Sharing the kinetic energy among the terms of the potential −10/√r + 10r² + r⁴ in two dimensions

In the continuum in two dimensions, H = −∇² + V(r) (ħ = 1, mass ½), with V(r) = −10/√r + 10r² + r⁴. Bound the lowest level E for |m| = 1, |m| = 2 and |m| = 4 by splitting H into three one-term problems. Errors, in brackets, are relative to the kinetic energy.

Bounds are rounded outwards (lower ones down, upper ones up), and the scaled levels ε are rounded down. Errors come from the printed numbers.

Give each term a share x of T = −∇². The lowest level of a sum is at least the sum of the lowest levels, which by scaling are 10^(4/3) ε/x^(1/3) for −10/√r, √10 √x ε for 10r² and x^(2/3) ε for r⁴. Each ε is the level for coefficients of unit size. It depends on λ, where the centrifugal term is (λ² − ¼)/r². For r², ε = 2 + 2λ. Validated node counts bound ε from below in the other cases. The best shares make ⟨T⟩ equal in the pieces' own ground states. Next, λ²/r² can have its own shares y, so that a piece's kinetic part is proportional to x(−d²/dr² − 1/(4r²)) + yλ²/r², and its own λ is λ√(y/x). The best y make the pieces agree on ⟨1/r²⟩ too. Moments are uncertified, as is a piece's slack, which is its energy in the true state minus its lowest level. Errors are measured from the middle of the true level's interval.

For |m| = 1, λ = 1, and the true level has 0.28498 < E < 0.28499, ⟨T⟩ ≈ 8.66 and ⟨1/r²⟩ ≈ 4.65. With ε = −0.34284, 4 and 5.39422, equal shares give −10.653 + 7.303 + 2.593, or E ≥ −0.76 (12%), and ⟨T⟩ ≈ 10.7, 11.0 and 5.19. Shares 0.39, 0.5376 and 0.0724 give −10.110 + 9.274 + 0.937, or E ≥ 0.10 (2.1%), with ⟨T⟩ ≈ 8.64, 8.63 and 8.63, and ⟨1/r²⟩ ≈ 5.32, 4.31 and 3.98. With both kinds of share:
term | x | y | own λ | ε | level | ⟨1/r²⟩ | share of slack
−10/√r | 0.26 | 0.4927 | 1.3766 | −0.298298 | −10.0691 | 4.69 | 66%
10r² | 0.64 | 0.454 | 0.84224 | 3.68448 | 9.3211 | 4.69 | 13%
r⁴ | 0.1 | 0.0533 | 0.73007 | 4.51741 | 0.9732 | 4.69 | 21%
This sums to E ≥ 0.225 (0.69%), so y removes 68% of the error. The radial function r exp(−½(r/b)²) has ⟨H⟩ ≈ 2/b² − 9.190625/√b + 20b² + 6b⁴. At b = 0.482 that is 8.60867 − 13.23797 + 4.64648 + 0.32385, so E ≤ 0.342 (0.66%). The radial function r exp(−½(r/b)^1.8) has ⟨H⟩ ≈ 1.613132/b² − 8.766348/√b + 24.908b² + 9.65793b⁴. At b = 0.432 that is 8.64375 − 13.33757 + 4.64843 + 0.33637, so E ≤ 0.2910 (0.069%).

For |m| = 2, λ = 2, and the true level has 8.86467 < E < 8.86468, ⟨T⟩ ≈ 11.9 and ⟨1/r²⟩ ≈ 2.03. With ε = −0.248875, 6 and 8.92808, equal shares give −7.73 + 10.95 + 4.29, or E ≥ 7.5 (11%), and ⟨T⟩ ≈ 7.73, 16.4 and 8.58. Shares 0.241, 0.634 and 0.125 give −8.616 + 15.108 + 2.232, or E ≥ 8.72 (1.2%), with ⟨T⟩ ≈ 11.9, 11.9 and 11.9, and ⟨1/r²⟩ ≈ 2.28, 1.99 and 1.87. With both kinds of share:
term | x | y | own λ | ε | level | ⟨1/r²⟩
−10/√r | 0.13 | 0.29 | 2.9872 | −0.201071 | −8.5514 | 2.04
10r² | 0.7 | 0.603 | 1.8563 | 5.71252 | 15.1139 | 2.04
r⁴ | 0.17 | 0.107 | 1.5867 | 7.41678 | 2.2760 | 2.03
This sums to E ≥ 8.838 (0.22%), so y removes 82% of the error. The radial function r² exp(−½(r/b)^1.9) has ⟨H⟩ ≈ 2.662533/b² − 7.823569/√b + 33.82785b² + 15.4598b⁴. At b = 0.472 that is 11.95119 − 11.38764 + 7.53630 + 0.76731, so E ≤ 8.8672 (0.021%).

For |m| = 4, λ = 4, and the true level has 24.57831 < E < 24.57832, ⟨T⟩ ≈ 19.3 and ⟨1/r²⟩ ≈ 0.967. With ε = −0.170467, 10 and 17.0776, equal shares give −5.30 + 18.26 + 8.21, or E ≥ 21.1 (18%), and ⟨T⟩ ≈ 5.30, 27.4 and 16.4. Shares 0.126, 0.67 and 0.204 give −7.326 + 25.884 + 5.918, or E ≥ 24.47 (0.56%), with ⟨T⟩ ≈ 19.4, 19.3 and 19.3, and ⟨1/r²⟩ ≈ 1.05, 0.966 and 0.930. With both kinds of share:
term | x | y | own λ | ε | level | ⟨1/r²⟩
−10/√r | 0.054 | 0.143 | 6.5093 | −0.127626 | −7.2746 | 0.968
10r² | 0.676 | 0.668 | 3.9763 | 9.95252 | 25.8766 | 0.967
r⁴ | 0.27 | 0.189 | 3.3466 | 14.2772 | 5.9642 | 0.969
This sums to E ≥ 24.566 (0.064%), so y removes 89% of the error. The radial function r⁴ exp(−½(r/b)²) has ⟨H⟩ ≈ 5/b² − 6.91092/√b + 50b² + 30b⁴. At b = 0.508 that is 19.37504 − 9.69625 + 12.90320 + 1.99791, so E ≤ 24.5799 (0.0082%).